Sturmian bounds for H₅⁴⁺ as an uneven chain

Nuclei 1–5, each of charge 1, are fixed on the z axis at 0, 1, 2, 3 and 5. An electron in ℝ³, at distances r₁, …, r₅ from them, has H = −½Δ − 1/r₁ − … − 1/r₅ in atomic units. We enclose its ground energy E.

Bounds are rounded outwards (lower ones down, upper ones up), and the ratios Mv/v up for E's lower bound and down for its upper one. Gaps and percentages of −E come from the printed bounds.

The point group is C∞v, and no two sites are equivalent. The table gives the distances Rᵢⱼ, the potential of the other charges Zⱼ, and ⟨H⟩ (rounded up) in each nucleus's own 1s orbital. Distances, overlaps and matrices are shown rounded, but used unrounded.
site | to 1 | to 2 | to 3 | to 4 | to 5 | Σ Zⱼ/Rᵢⱼ | 1s energy
1 | 0 | 1 | 2 | 3 | 5 | 2.03 | −2.23
2 | 1 | 0 | 1 | 2 | 4 | 2.75 | −2.68
3 | 2 | 1 | 0 | 1 | 3 | 2.83 | −2.76
4 | 3 | 2 | 1 | 0 | 2 | 2.33 | −2.50
5 | 5 | 4 | 3 | 2 | 0 | 1.28 | −1.75
Site 3 gives E ≤ −2.76, and merging all 5 units of charge gives E ≥ −12.5.

In the inner product of −½Δ + k²/2, k/rᵢ = Σₙ Pᵢₙ/n, where Pᵢₙ projects on the n² Sturmians of shell n about site i (hydrogen orbitals, all with exponent k). So H ≥ −k²/2 exactly when K = Σ ZᵢPᵢₙ/n is at most k (Birman–Schwinger). Past shell N, replacing 1/n by 1/(N+1) raises K and gives a lower bound on E, while replacing it by 0 gives an upper bound. As Σₙ Pᵢₙ = 1, either leaves a finite matrix.

For N = 1, K ≤ 2.5 + ½Σ ZᵢPᵢ₁, and that sum's nonzero eigenvalues are those of Mᵢⱼ = S(Rᵢⱼ)Zⱼ, with the overlap S(R) = (1+kR)e^(−kR). For a positive v, the top one lies between the least and greatest (Mv)ᵢ/vᵢ (Collatz–Wielandt). At k = 3.2, S(1) = 0.171, S(2) = 0.012, S(3) = 0.00072 and the rest are under 0.0005. Here are M and a v:
M | 1 | 2 | 3 | 4 | 5 | v | Mv/v
1 | 1 | 0.171 | 0.012 | 0.001 | <0.001 | 1 | 1.185
2 | 0.171 | 1 | 0.171 | 0.012 | <0.001 | 1 | 1.355
3 | 0.012 | 0.171 | 1 | 0.171 | 0.001 | 1 | 1.356
4 | 0.001 | 0.012 | 0.171 | 1 | 0.012 | 1 | 1.197
5 | <0.001 | <0.001 | 0.001 | 0.012 | 1 | 1 | 1.014
So K ≤ 2.5 + 1.356/2 ≤ 3.2, and E ≥ −5.12.
For the upper bound, K ≥ Σ ZᵢPᵢ₁. At k = 1.82, S(1) = 0.457, S(2) = 0.122, S(3) = 0.027, S(4) = 0.0057 and S(5) = 0.0011. Here are M and a v:
M | 1 | 2 | 3 | 4 | 5 | v | Mv/v
1 | 1 | 0.457 | 0.122 | 0.027 | 0.001 | 2 | 1.895
2 | 0.457 | 1 | 0.457 | 0.122 | 0.006 | 3 | 1.842
3 | 0.122 | 0.457 | 1 | 0.457 | 0.027 | 3 | 1.842
4 | 0.027 | 0.122 | 0.457 | 1 | 0.122 | 2 | 1.895
5 | 0.001 | 0.006 | 0.027 | 0.122 | 1 | 0 | –
So K reaches 1.842 ≥ 1.82, and E ≤ −1.6562.

More shells, with k tuned, give these bounds in interval arithmetic. Only functions invariant under C∞v are needed, as the ground state is positive.
N | functions | tail 5/(N+1) | lower | upper | gap/(−E) | time
1 | 5 | 5/2 | −4.97 | −1.70 | 104% | 20 ms
2 | 15 | 5/3 | −3.69 | −2.31 | 44% | 20 ms
3 | 30 | 5/4 | −3.37 | −2.70 | 21% | 20 ms
4 | 50 | 1 | −3.25 | −2.89 | 11% | 20 ms
6 | 105 | 5/7 | −3.178 | −3.082 | 3.0% | 30 ms
8 | 180 | 5/9 | −3.164 | −3.130 | 1.1% | 40 ms
12 | 390 | 5/13 | −3.1572 | −3.1491 | 0.26% | 0.1 s
16 | 680 | 5/17 | −3.1558 | −3.1523 | 0.11% | 0.3 s
20 | 1050 | 5/21 | −3.1552 | −3.1533 | 0.060% | 0.8 s
From N = 12 to 20 the gap falls like N^−2.8. The upper bound passes site 3's −2.76 by N = 4. An uncertified Ritz calculation in 251 Gaussians gives −3.1544.

A cut only misprices the weight beyond it. Here, uncertified, are the N = 20 trial state's weights ⟨Pᵢₙ⟩ in percent, the Gaussians' ⟨1/rᵢ⟩ = −∂E/∂Zᵢ, and the same derivative of the N = 2 lower bound.
site | n=1 | 2 | 3 | 4 | 5 | 6 | 7 | n>7 | ⟨1/rᵢ⟩ | at N=2
1 | 10.2 | 23.3 | 29.9 | 19.8 | 8.6 | 3.4 | 1.7 | 3.1 | 0.674 | 0.997
2 | 46.1 | 30.9 | 16.6 | 3.3 | 1.5 | 0.6 | 0.2 | 0.8 | 1.17 | 1.51
3 | 57.4 | 28.7 | 11.0 | 0.9 | 1.0 | 0.3 | 0.2 | 0.5 | 1.29 | 1.51
4 | 19.8 | 29.9 | 27.5 | 13.1 | 4.8 | 1.8 | 1.0 | 2.1 | 0.831 | 1.00
5 | 0.1 | 0.9 | 5.2 | 15.4 | 24.2 | 21.7 | 12.9 | 19.6 | 0.313 | 0.705
So ⟨−½Δ⟩ ≈ −3.154 + 0.674 + 1.17 + 1.29 + 0.831 + 0.313 ≈ 1.1. Cutting only some sites from 16 shells to 2 drops the lower bound from −3.156 to −3.445 for {5} (9.2% of −E), −3.250 for {1} (3.0%), −3.215 for {4} (1.9%), −3.173 for {2} (0.54%) and −3.165 for {3} (0.29%).

Taking one nucleus away, with the others fixed, releases its repulsion less the rise in E:
removed | N | new E | repulsion lost | net energy released
1 | 16 | [−2.5969, −2.5945] | [2.0333, 2.0334] | [1.4726, 1.4770]
2 | 16 | [−2.2758, −2.2731] | 2.75 | [1.8679, 1.8725]
3 | 16 | [−2.1329, −2.1285] | [2.8333, 2.8334] | [1.8066, 1.8130]
4 | 16 | [−2.5004, −2.4964] | [2.3333, 2.3334] | [1.6745, 1.6805]
5 | 16 | [−2.8518, −2.8501] | [1.2833, 1.2834] | [0.9782, 0.9819]
Losing nucleus 2 provably releases most among these.